Magnetization steps of spins 1/2 on a square cupola

All 12 sites have spin s = 1/2. H = Σ J Sᵢ·Sⱼ over 20 bonds:
J = 1 on the path 1–2–…–8, 1–8, 1–9, 2–9, 3–10, 4–10, 5–11, 6–11, 7–12, 8–12, 9–10, 9–12, 10–11, 11–12
Bound the lowest energy E(S) of each total spin. With M the total Sᶻ, which M are provably the ground state's in H − hM?

Bounds on E(S) are rounded outwards (lower ones down, upper ones up), and the largest ε is rounded up. Gaps, steps and percentages come from the printed numbers.

The polarized state has E(6) = 20×0.25 = 5. A magnon Σ uᵢS⁻ᵢ lowers this by ε if εuᵢ = Σⱼ J sⱼ(uᵢ − uⱼ). Here Σⱼ J sⱼ is 1.5 on {1…8} and 2 on {9,10,11,12}, which leads to ε(ε − 1/2)²(ε − 3/2)²(ε − 2)²(ε − 5/2)³(ε² − (9/2)ε + 4) = 0. The largest ε is the top root of ε² − (9/2)ε + 4, just under 3.2808. Magnons are bosons whose hard cores and SᶻSᶻ repulsion (J > 0) only raise the energy, so E(6 − k) ≥ 5 − 3.2808k, and ε is the saturation field.

For S = 4, split H − 2.5M into solvable pieces, whose minima add up to a lower bound. S(A) sums the spins on the sites A, and a ⊗ b → c gives the sizes of two spins and of their sum. M′ is a piece's own M:
  S₁·S₈ − M′ is least at 1/2 ⊗ 1/2 → 0: −0.75 − 1×0 = −0.75; likewise S₂·S₃, S₄·S₅ and S₆·S₇
  0.5 S(1,2,9)² − 1.5M′ is least at spin 1/2: 0.5×0.75 − 1.5×(1/2) = −0.375; likewise S(3,4,10)², S(5,6,11)² and S(7,8,12)²
  S(9,11)·S(10,12) − M′ is least at 1 ⊗ 1 → 0: −2 − 1×0 = −2
The pieces' fields total 1.5 + 1 = 2.5 on every site. Subtract the squares' s(s+1) terms, 4.5. The sum is −4×0.75 − 4×0.375 − 2 − 4.5 = −11, so at M = S, E(S) ≥ −11 + 2.5S.

A moment bound minimizes ⟨H⟩ requiring only ⟨O†O⟩ ≥ 0 for spin polynomials O of a given degree (at degree 3, scalars and vectors on connected sites), and that S² acts as S(S+1) in the moments used. From degree 2 it also uses two facts about a sector's lowest state: ⟨[H, Sᵢ·Sⱼ×Sₖ]⟩ = 0, and ⟨[O, [H, O]]⟩ ≥ 0 for O = Σ c Sᵢ·Sⱼ. At S = 4 the sizes are 12 (<0.1 s), 224 (0.3 s) and 825 (1 s) moments. Certified bounds on E(S), with the pieces retuned for each S:
S | multiplets | magnons ≥ | pieces ≥ | degree 1 ≥ | degree 2 ≥ | degree 3 ≥ | trial ≤
5 | 11 | 1.719 | 1.500 | −3.751 | 1.719 | 1.719 | 1.720
4 | 54 | −1.562 | −1.000 | −6.001 | −0.924 | −0.820 | −0.801
3 | 154 | −4.843 | −3.500 | −7.801 | −3.100 | −2.918 | −2.768
2 | 275 | −8.124 | −6.000 | −9.151 | −4.774 | −4.616 | −4.418
1 | 297 | −11.404 | −7.000 | −10.051 | −5.832 | −5.674 | −5.582
0 | 132 | −14.685 | −8.000 | −10.501 | −6.290 | −6.241 | −6.234

Relative to the spectrum's width, about 5 + 6.234 = 11.234, the worst gaps to the trial energies are 75% for magnons (at S = 0), 16% for pieces (at S = 0), 49% for degree 1 (at S = 5), 3.2% for degree 2 (at S = 2) and 1.8% for degree 3 (at S = 2).

M = S is lowest wherever its trial energy − hS is below the lower bound − hS′ of every other spin S′. That proves these steps below saturation:
  M = 0 between h = 0 and −5.674 + 6.234 = 0.56
  M = 1 between h = −5.582 + 6.241 = 0.659 and −4.616 + 5.582 = 0.966
  M = 2 between h = −4.418 + 5.674 = 1.256 and −2.918 + 4.418 = 1.5
  M = 3 between h = −2.768 + 4.616 = 1.848 and −0.82 + 2.768 = 1.948
  M = 4 between h = −0.801 + 2.918 = 2.117 and 1.719 + 0.801 = 2.52
  M = 5 between h = 1.72 + 0.82 = 2.54 and 5 − 1.72 = 3.28
The widest of these, at 5/6 of the full M, spans 23% of the saturation field.